Band bottom of a base-centred orthorhombic array of antidots with space group Cmcm

A particle in the infinite continuum has H = −∇²/(4π²) + V. The cell is spanned by perpendicular vectors of lengths 1, 0.8 and 1.25, with the extra translation (1/2, 1/2, 0). With centres in fractional coordinates, V = 0.4 in balls of radius 0.2 centred at (0, 0.45, 3/4) and (0, 0.55, 1/4); and V = 0 elsewhere. Bound its least energy E₀.

Bounds are rounded outwards (lower ones down, upper ones up), and each term in a sum's upper bound is rounded up. Percentage widths come from the printed numbers.

The balls fill f = 4×(4π/3)×0.2³ ≈ 0.1340413 of the cell. So ⟨V⟩ ≈ 0.0536165, its variance is σ² ≈ 0.018572, and 0 ≤ E₀ ≤ 0.05362. Wave vectors are listed in the reciprocal basis, so exp(2πi G·r) is periodic for integers G = (h, j, l) with h + j even, and |G|² = h² + 1.5625j² + 0.64l². The ground state is periodic, and every wave but the constant has kinetic energy t = |G|² ≥ 0.64. Temple's bound is ⟨V⟩ − σ²/(0.64 − ⟨V⟩) ≥ 0.0219. Capping all those t at 0.64 lowers H to 0.64 + V minus 0.64 times the projector on the constant. So E is a lower bound if 0.64 + V − E is positive, with harmonic mean at least 0.64. At E = 0.03411 that mean is 1/(0.1340413/1.00589 + 0.8659587/0.60589) ≈ 0.640004.

The Fourier coefficients are V(G) = V f F S, where F = 3(sin x − x cos x)/x³ at x = 2π|G| × radius, and S is the mean of exp(−2πi G·r) over the centres. Let w sum |V(G)|² over a set of equivalent G, so that by Parseval the w total σ². Among the first shells, it vanishes for (0, 0, 1), (2, 0, 1) and (0, 0, 3). Off the constant, H ≥ t, so by the Schur complement any E below 0.64 with Σ w/(t − E) ≤ ⟨V⟩ − E is a lower bound. Try E = 0.04864, with F and w calculated from unrounded values:

G | count | t | x | F | S | w | w/(t − 0.04864) ≤
(0, 0, 2) | 2 | 2.56 | 2.01 | 0.650 | −1 | 0.0024286 | 0.000968
(1, 1, 0) | 4 | 2.5625 | 2.01 | 0.650 | −0.951 | 0.0043895 | 0.001747
(1, 1, 1) | 8 | 3.2025 | 2.25 | 0.578 | 0.309 | 0.0007325 | 0.000233
(2, 0, 0) | 2 | 4 | 2.51 | 0.495 | 1 | 0.0014105 | 0.000357
(1, 1, 2) | 8 | 5.1225 | 2.84 | 0.393 | 0.951 | 0.0032095 | 0.000633

The remaining 0.006401, or 34% of σ², has t ≥ 6.25 and adds at most 0.001033. The total, 0.004971, is under ⟨V⟩ − E ≥ 0.004976, so E₀ ≥ 0.04864, which beats 0.03411.

Now keep all waves below t = Λ, and write [g] for a function's matrix in them. Schur's bound subtracts ([V²] − [V]²)/(Λ − E) from [V]. Capping the kinetic energy at Λ replaces [V] by [1/(Λ + V − E)]⁻¹ − Λ + E, since a positive g is at least [1/g]⁻¹. Either way, E is a lower bound if t plus that matrix has no eigenvalue below E.

waves | Λ | Ritz (upper) | Schur | capped | width/(⟨V⟩ − E₀) | time
1 | 0.640 | 0.054 | 0.023 | 0.034 | 505% | 5 ms
17 | 4 | 0.0509 | 0.0483 | 0.0484 | 63% | 7 ms
43 | 8.32 | 0.04978 | 0.04923 | 0.04925 | 13% | 16 ms
157 | 17.6 | 0.04974 | 0.04950 | 0.04950 | 6.1% | 68 ms
399 | 33.3 | 0.049669 | 0.049594 | 0.049594 | 1.9% | 0.4 s
979 | 61.6 | 0.049656 | 0.049625 | 0.049625 | 0.78% | 2.8 s

So 0.049625 ≤ E₀ ≤ 0.049656. The table's percentages take ⟨V⟩ − E₀ as 0.0039605. From 157 waves on, the width falls about as Λ^−1.6. The Ritz state has kinetic energy 0.0037, and 11% of its weight in the balls, which fill 13%.

Second-order perturbation theory has Σw/t ≈ 0.0009487 + 0.0017130 + 0.0002287 + 0.0003526 + 0.0006265, plus at most 0.001025. Its energy, in [0.04872, 0.04975], isn't placed on either side of E₀ by these bounds.

At other strengths:

V scaled by | ⟨V⟩ | capped, one wave | E₀ from 399 waves
−1 | −0.05362 | −0.10072 | [−0.058238, −0.058149]
0.25 | 0.01340 | 0.01178 | [0.013139, 0.013145]
1 | 0.05362 | 0.03411 | [0.049594, 0.049669]
4 | 0.21447 | 0.06305 | [0.16115, 0.16209]